From DQ towards DQG, one inequality at a time: the vinylacetylene radical cation (H₂CCHCCH⁺) with C1–C2 at 2.4 Å, (7e, 7o)

The model geometry is planar Cs, with these bond lengths in Å: C1–C2 1.39; C2–C3 1.38; C3–C4 1.24; C1–H1 1.09; C1–H2 1.09; C2–H3 1.09; C4–H4 1.08. Angles: C2–C3–C4 180°, C3–C4–H4 180°, C3–C2–C1 122°, H3–C2–C1 120°, H1–C1–C2 120°, H2–C1–C2 121°. Dihedral: C3–C2–C1–H1 180°. From there C1–C2 is set to 2.4 Å, the pieces moving rigidly. H is the Coulomb Hamiltonian of 7 electrons in the 7 natural orbitals of a ²A″ CASSCF/6-31G solution, with 10 inner orbitals (10 a′) kept full. This finite model is defined by its integrals in double precision, and its lower bounds say nothing about the continuum.

Orbitals (Cs labels; main atomic weights):
1 (a′): σ(C2–H3); H3 1s 38%, C2 2p 37%
2 (a″): π(C2–C3, C3–C4); C3 2p 52%, C2/C4 2p 48%
3 (a′): σ(C1–C2); C2 2p 45%, C1 2p 31%
4 (a″): C1 2pπ
5 (a′): σ*(C1–C2); C1 2p 46%, C2 2p 26%
6 (a″): mixed π; C2 2p 64%, C4 2p 32%
7 (a′): σ*(C2–H3); H3 1s 59%, C2 2p 25%

The determinant Φ with occupations |2221000⟩ and unpaired spins up lies at −153.1500 hartree. E is H's lowest doublet eigenvalue, in millihartree (mEh) from there, and −E will be called the correlation energy. Starting from the DQ lower bound, how much does each short violated inequality of type G buy?

Energy bounds are rounded outwards (lower ones down, upper ones up). The gaps and percentages that follow come from the printed numbers.

⟨H⟩ is linear in the one- and two-electron density matrices (the moments), so its minimum under conditions that every state obeys is a lower bound, here certified in interval arithmetic. The minimizing moments are called the optimum. With annihilators a, occupations n = a†a and their total N, ⟨B†B⟩ ≥ 0 for any linear combination B of monomials aa (D), a†a† (Q) or a†a (G). With S_z = S = 1/2, the sum rules are ⟨X(N↑ − 4)⟩ = ⟨X(N↓ − 3)⟩ = ⟨XS₊⟩ = 0 for X = 1 or a†a.

Full CI (392 ²A″ functions) gives a state Ψ with the leading weights |2221000⟩ 0.843, |2201200⟩ 0.066, |2211100⟩ 0.029, |2021020⟩ 0.028, |2111110⟩ 0.0092, |0221002⟩ 0.0061 and occupations 1.978, 1.919, 1.812, 0.997, 0.188, 0.086, 0.020. Ψ proves E ≤ −105.25 and is numerically exact, so a lower bound's gap to that is its own slack. DQ gives E ≥ −618.2, a gap of 487% of the correlation energy, and DQG gives E ≥ −117.09 (11%, in 1.4 s). Each step below finds a few monomials that expose a violation in the last optimum, imposes the condition on all their combinations (a small block of its matrix), and minimizes again. Progress is given as a share of the way from DQ to DQG. Moments are uncertified, and those of the DQ optimum include the occupations 1.617, 1.171, 1.089, 1.005, 0.911, 0.861, 0.346.

Step 1. The optimum violates G on orbitals 2 [π(C2–C3, C3–C4)], 3 [σ(C1–C2)], 5 [σ*(C1–C2)] and 6 [mixed π]. Take B₁ = a†₅↑a₆↓ and B₂ = a†₃↑a₂↓.
rounded mean of | Ψ | DQ
B₁†B₁ = (1−n₅↑)n₆↓ = n₆↓ − n₅↑n₆↓ | 0.031 | 0.024
B₂†B₂ = n₂↓(1−n₃↑) = n₂↓ − n₂↓n₃↑ | 0.075 | 0.008
B₁†B₂ = a†₆↓a₅↑a†₃↑a₂↓ = a†₃↑a†₆↓a₅↑a₂↓ | 0.002 | −0.438
In the last column the cross term's size exceeds the Cauchy–Schwarz limit √(0.024×0.008) = 0.014. For B = B₁ + B₂, ⟨B†B⟩ = 0.024 + 0.008 − 2×0.438 = −0.844, against 0.110 in Ψ. Then E ≥ −613.5, up by 4.7, and 0.9% of the way.

Step 2. The optimum violates G on orbitals 2 [π(C2–C3, C3–C4)], 3 [σ(C1–C2)], 5 [σ*(C1–C2)] and 6 [mixed π]. Take B₁ = a†₆↑a₅↓ and B₂ = a†₂↑a₃↓.
rounded mean of | Ψ | after step 1
B₁†B₁ = n₅↓(1−n₆↑) = n₅↓ − n₅↓n₆↑ | 0.073 | −0.026
B₂†B₂ = (1−n₂↑)n₃↓ = n₃↓ − n₂↑n₃↓ | 0.031 | −0.071
B₁†B₂ = a†₅↓a₆↑a†₂↑a₃↓ = a†₂↑a†₅↓a₆↑a₃↓ | 0.001 | −0.378
The last column's −0.071 for B₂ is already impossible, and the cross term makes it worse. For B = B₁ + B₂, ⟨B†B⟩ = −0.026 − 0.071 − 2×0.378 = −0.853, against 0.106 in Ψ. Then E ≥ −603.8, up by 9.7, and 2.9% of the way.

Step 3. The optimum violates G on orbitals 2 [π(C2–C3, C3–C4)], 4 [C1 2pπ] and 6 [mixed π]. Take B₁ = a†₂↑a₄↓ and B₂ = a†₆↑a₄↓.
rounded mean of | Ψ | after step 2
B₁†B₁ = (1−n₂↑)n₄↓ = n₄↓ − n₂↑n₄↓ | 0.002 | −0.039
B₂†B₂ = n₄↓(1−n₆↑) = n₄↓ − n₄↓n₆↑ | 0.019 | −0.045
B₁†B₂ = −n₄↓a†₆↑a₂↑ | 0.001 | 0.283
The last column's −0.045 for B₂ is already impossible, and the cross term makes it worse. For B = B₁ − B₂, ⟨B†B⟩ = −0.039 − 0.045 − 2×0.283 = −0.650, against 0.019 in Ψ. Then E ≥ −599.3, up by 4.5, and 3.8% of the way.

Step 4. The optimum violates G on orbitals 3 [σ(C1–C2)], 5 [σ*(C1–C2)] and 6 [mixed π]. Take B₁ = a†₆↑a₃↓ and B₂ = a†₆↑a₅↓.
rounded mean of | Ψ | after step 3
B₁†B₁ = n₃↓(1−n₆↑) = n₃↓ − n₃↓n₆↑ | 0.859 | 0.087
B₂†B₂ = n₅↓(1−n₆↑) = n₅↓ − n₅↓n₆↑ | 0.073 | 0.000
B₁†B₂ = (1 − n₆↑)a†₃↓a₅↓ | 0.084 | 0.256
In the last column B₂ has a mean square of about zero, which by Cauchy–Schwarz leaves no room for such a cross term. For B = B₁ − B₂, ⟨B†B⟩ = 0.087 + 0.000 − 2×0.256 = −0.425, against 0.764 in Ψ. Then E ≥ −596.5, up by 2.8, and 4.3% of the way.

Step 5. The optimum violates G on orbitals 1 [σ(C2–H3)], 4 [C1 2pπ] and 7 [σ*(C2–H3)]. Take B₁ = a†₇↑a₄↑ and B₂ = a†₁↑a₄↑.
rounded mean of | Ψ | after step 4
B₁†B₁ = n₄↑(1−n₇↑) = n₄↑ − n₄↑n₇↑ | 0.965 | 0.281
B₂†B₂ = (1−n₁↑)n₄↑ = n₄↑ − n₁↑n₄↑ | 0.011 | −0.003
B₁†B₂ = −n₄↑a†₁↑a₇↑ | −0.002 | 0.271
The last column's −0.003 for B₂ is already impossible, and the cross term makes it worse. For B = B₁ − B₂, ⟨B†B⟩ = 0.281 − 0.003 − 2×0.271 = −0.264, against 0.980 in Ψ. Then E ≥ −595.8, up by 0.7, and 4.5% of the way.

Step 6. The optimum violates G on orbitals 2 [π(C2–C3, C3–C4)], 3 [σ(C1–C2)], 5 [σ*(C1–C2)] and 6 [mixed π]. Take B₁ = a†₆↑a₃↓ and B₂ = a†₂↑a₅↓.
rounded mean of | Ψ | after step 5
B₁†B₁ = n₃↓(1−n₆↑) = n₃↓ − n₃↓n₆↑ | 0.859 | 0.166
B₂†B₂ = (1−n₂↑)n₅↓ = n₅↓ − n₂↑n₅↓ | 0.006 | −0.041
B₁†B₂ = a†₃↓a₆↑a†₂↑a₅↓ = a†₂↑a†₃↓a₆↑a₅↓ | −0.047 | −0.184
The last column's −0.041 for B₂ is already impossible, and the cross term makes it worse. For B = B₁ + B₂, ⟨B†B⟩ = 0.166 − 0.041 − 2×0.184 = −0.243, against 0.771 in Ψ. Then E ≥ −593.1, up by 2.7, and 5.0% of the way.

Step 7. The optimum violates G on orbitals 1 [σ(C2–H3)], 3 [σ(C1–C2)] and 5 [σ*(C1–C2)]. Take B₁ = a†₁↑a₃↓ and B₂ = a†₁↑a₅↓.
rounded mean of | Ψ | after step 6
B₁†B₁ = (1−n₁↑)n₃↓ = n₃↓ − n₁↑n₃↓ | 0.009 | −0.014
B₂†B₂ = (1−n₁↑)n₅↓ = n₅↓ − n₁↑n₅↓ | 0.002 | −0.022
B₁†B₂ = (1 − n₁↑)a†₃↓a₅↓ | 0.001 | 0.125
The last column's −0.022 for B₂ is already impossible, and the cross term makes it worse. For B = B₁ − B₂, ⟨B†B⟩ = −0.014 − 0.022 − 2×0.125 = −0.286, against 0.009 in Ψ. Then E ≥ −592.1, up by 1.0, and 5.2% of the way.

Step 8. The optimum violates G on orbitals 3 [σ(C1–C2)], 5 [σ*(C1–C2)] and 7 [σ*(C2–H3)]. Take B₁ = a†₃↑a₇↓ and B₂ = a†₅↑a₇↓.
rounded mean of | Ψ | after step 7
B₁†B₁ = (1−n₃↑)n₇↓ = n₇↓ − n₃↑n₇↓ | 0.002 | −0.030
B₂†B₂ = (1−n₅↑)n₇↓ = n₇↓ − n₅↑n₇↓ | 0.008 | −0.047
B₁†B₂ = −n₇↓a†₅↑a₃↑ | 0.001 | 0.120
The last column's −0.047 for B₂ is already impossible, and the cross term makes it worse. For B = B₁ − B₂, ⟨B†B⟩ = −0.030 − 0.047 − 2×0.120 = −0.317, against 0.008 in Ψ. Then E ≥ −591.2, up by 0.9, and 5.4% of the way.

Step 9. The optimum violates G on orbitals 2 [π(C2–C3, C3–C4)], 4 [C1 2pπ] and 6 [mixed π]. Take B₁ = a†₄↑a₂↓ and B₂ = a†₄↑a₆↓.
rounded mean of | Ψ | after step 8
B₁†B₁ = n₂↓(1−n₄↑) = n₂↓ − n₂↓n₄↑ | 0.023 | 0.172
B₂†B₂ = (1−n₄↑)n₆↓ = n₆↓ − n₄↑n₆↓ | 0.001 | −0.047
B₁†B₂ = (1 − n₄↑)a†₂↓a₆↓ | 0.000 | 0.197
The last column's −0.047 for B₂ is already impossible, and the cross term makes it worse. For B = B₁ − B₂, ⟨B†B⟩ = 0.172 − 0.047 − 2×0.197 = −0.269, against 0.024 in Ψ. Then E ≥ −589.9, up by 1.3, and 5.6% of the way.

Step 10. The optimum violates G on orbitals 3 [σ(C1–C2)], 4 [C1 2pπ] and 5 [σ*(C1–C2)]. Take B₁ = a†₄↑a₃↓ and B₂ = a†₄↑a₅↓.
rounded mean of | Ψ | after step 9
B₁†B₁ = n₃↓(1−n₄↑) = n₃↓ − n₃↓n₄↑ | 0.002 | 0.156
B₂†B₂ = (1−n₄↑)n₅↓ = n₅↓ − n₄↑n₅↓ | 0.003 | 0.126
B₁†B₂ = (1 − n₄↑)a†₃↓a₅↓ | 0.000 | −0.328
In the last column the cross term's size exceeds the Cauchy–Schwarz limit √(0.156×0.126) = 0.140. For B = B₁ + B₂, ⟨B†B⟩ = 0.156 + 0.126 − 2×0.328 = −0.374, against 0.005 in Ψ. Then E ≥ −587.7, up by 2.2, and 6.1% of the way.

Some later steps, taken in the same way:
step | type | the block's lowest eigenvalue | E ≥ | of the way | gap over −E
15 | G | −0.082 | −581.5 | 7.3% | 452%
20 | G | −0.095 | −577.4 | 8.1% | 449%
30 | G | −0.081 | −571.7 | 9.3% | 443%
40 | G | −0.064 | −564.8 | 11% | 437%

At step 10, withdrawing the block of step 1, 2, 3, 4, 5, 6, 7, 8, 9 or 10 would cost 6.6, 5.4, 6.6, 1.3, 0.5, 2.6, 0.8, under 0.1, 3.0 or 2.2 mEh. After step 40, the whole matrix still has an eigenvalue of −1.2 in G.